Weighted cluster bounds for the infinite-U Hubbard model on the Kekulé honeycomb lattice at n = 5/6

Spin-½ electrons move on an infinite two-dimensional lattice with sites A, B, C, D, E and F in each cell, and the operators c are projected so that no site is doubly occupied. Each cell's bonds, with the far end's cell offset in brackets, are of two types:
  α (in hexagons): A–B, A–F, B–C, C–D, D–E, E–F, with t = 1
  β (between hexagons): A–D(1,0), B–E(0,1), F–C(1,−1), with t = 0.5
Each site has three bonds.

  H = −Σ_bonds t T_ij,

with T_ij = Σ_σ (c†_iσ c_jσ + h.c.) and n_i = n_i↑ + n_i↓. There are n = 5/6 electrons per site, or 5 per cell, and e is the ground-state energy per site. How well do clusters of 2 to 10 sites bound e from below?

Bounds are rounded outwards (lower ones down, upper ones up), and a tiny safety margin can shift even round values. Unless stated otherwise, gaps and percentages come from the printed numbers.

Single bonds. Sharing each site's terms equally among its bonds writes H − μ Σ n_i, with μ = 3, as a sum of two-site operators h.
  α, 6 per cell: h = −T_12 − (n_1 + n_2). With N = 0 to 2 electrons the lowest levels are 0, −2 and −2.
  β, 3 per cell: h = −0.5 T_12 − (n_1 + n_2). The levels are 0, −1.5 and −2.
A cell has ⟨Σ n_i⟩ = 5, so e ≥ [6 × (−2) + 3 × (−2) + 3 × 5]/6 = −0.5000.

Upper bounds come from trial states. Uncorrelated sites, filled at random, have energy 0. A Fermi sea with one fixed spin direction on each site (a net spin of 0.42 per site) gives e ≤ −0.3526. Separate strips holding 8/9 of the bonds, in matrix-product states of bond dimension 50, give e ≤ −0.3477. A gap is the distance from a lower bound to −0.3526, relative to the energy 0.3526 gained over the uncorrelated sites.

Anderson's clusters. Averaging a ground state over the lattice's symmetries keeps its energy and gives equivalent terms equal means. All sites are equivalent. So if a cluster operator h has the same total coefficient, for each type of term, as one cell of H − μ Σ n_i, then 6e − 5μ = ⟨h⟩, which is at least the lowest level λ of h over all sectors of particle number and Sᶻ. Each bound has its own best μ, and a cluster's means refer to a mixture of the lowest states of h with the right density. The table gives the lower bound on e when each total is shared equally, and when the shares are optimized. Sites are named by position, so B10 is site B of cell (1,0).
row | sites | shape | bonds | largest sector | equal weights | optimized | gap | seconds
(a) | A00 B00 E01 | path | 1α 1β | 6 | −0.5154 | −0.4167 | 18% | <0.1
(b) | A00 B00 C00 E01 | star | 2α 1β | 12 | −0.5001 | −0.4167 | 18% | <0.1
(c) | A00 B00 C00 D00 E01 | tree | 3α 1β | 30 | −0.4852 | −0.4167 | 18% | <0.1
(d) | A00 B00 E01 F01 C10 D10 | 6-ring | 3α 3β | 90 | −0.4167 | −0.4167 | 18% | <0.1
(e) | A00 B00 C00 D01 E01 F01 | tree | 4α 1β | 90 | −0.5001 | −0.4167 | 18% | <0.1
(f) | A00 B00 C00 D00 E00 F00 E01 | 6-ring, one dangling site | 6α 1β | 210 | −0.4250 | −0.4041 | 15% | 0.2
(g) | A00 B00 C00 D00 D01 E01 F01 | tree | 5α 1β | 210 | −0.4833 | −0.4051 | 15% | 0.4
(h) | A00 B00 C00 D00 E00 F00 D01 E01 | 6-ring, two dangling sites | 7α 1β | 560 | −0.4393 | −0.3975 | 13% | 0.5
(i) | A00 B00 C00 F00 D01 E01 F01 D10 | tree | 5α 2β | 560 | −0.4674 | −0.4001 | 13% | 0.7
(j) | A00 B00 C00 D00 E00 F00 D01 E01 F01 | 6-ring, three dangling sites | 8α 1β | 1680 | −0.4590 | −0.3934 | 12% | 1
(k) | A01 B01 C01 D01 E01 F01 E02 C10 D11 | 6-ring, three dangling sites | 6α 3β | 1680 | −0.4727 | −0.3906 | 11% | 1
(l) | A00 B00 C00 D00 E00 F00 E01 F01 C10 D10 | two 6-rings | 8α 3β | 4200 | −0.4015 | −0.3885 | 10% | 7
(m) | A00 B00 C00 F00 A01 D01 E01 F01 C10 D10 | 6-ring, four dangling sites | 7α 3β | 4200 | −0.4368 | −0.3927 | 11% | 6
With equal weights (e), (f), (g), (h), (i), (j), (k) and (m) each lose to some smaller cluster. Optimized, (h) with 8 sites beats every equal-weight row.

Number the sites as listed, from 1. Row (a) has bonds α 12, β 23. Its optimized weights, at μ = 2.5, round to
  h = −6 T_12 − 1.5 T_23 − 6 n_1 − 7.5 n_2 − 1.5 n_3.
With 0, 1, 2, … electrons the lowest levels are about 0.00, −12.91, −15.000, −15.000. The proved minimum gives e ≥ [−15.0001 + 2.5 × 5]/6 ≥ −0.4167.

Row (k) has bonds α 12 16 23 34 45 56, β 19 27 68. In its certificate, at μ = 1.99, h is the sum over rows of the coefficient times the average of the operators.
operators | equal share | mean at equal shares (uncertified) | optimized coefficient, rounded
T_ij on α bonds, total −6:
  T_12, T_16 | 1/3 | 0.46 | −2.76
  T_23, T_56 | 1/3 | 0.44 | −1.86
  T_34, T_45 | 1/3 | 0.42 | −1.38
T_ij on β bonds, total −1.5:
  T_19 | 1/3 | 0.14 | −0.54
  T_27, T_68 | 2/3 | 0.14 | −0.96
n_i, total −11.94:
  n_1 | 1/9 | 0.74 | −2.75
  n_2, n_6 | 2/9 | 0.75 | −4.62
  n_3, n_5 | 2/9 | 0.77 | −2.58
  n_4 | 1/9 | 0.78 | −1.09
  n_7, n_8 | 2/9 | 0.98 | −0.58
  n_9 | 1/9 | 0.98 | −0.32
The levels are about 0.00, −4.68, −7.74, −9.86, −11.16, −11.77, −12.10, −12.293, −12.293, −11.94. The proved minimum gives e ≥ [−12.2935 + 1.99 × 5]/6 ≥ −0.3906. Equal weights let ⟨n_9⟩ exceed ⟨n_1⟩ by 0.24, and the optimum brings both to about 0.83.

Reweighting (k) gains 0.0821, or 68% of its gap at equal weights. By the unrounded bounds of separate runs, reweighting only n_i gives 99% of that gain and only T_ij gives under 1%.

The gap 0.0380 of (k) splits among the terms of H by the difference of their uncertified means:
term | coefficient per site | mean in the bound | in the best trial state | part of the gap
T_ij on α bonds | −1 | 0.313 | 0.315 | −0.002
T_ij on β bonds | −0.25 | 0.310 | 0.150 | 0.040

Result: −0.3885 ≤ e ≤ −0.3526, a gap of 10%. The lower bound comes from row (l), by a separate certificate that is not shown.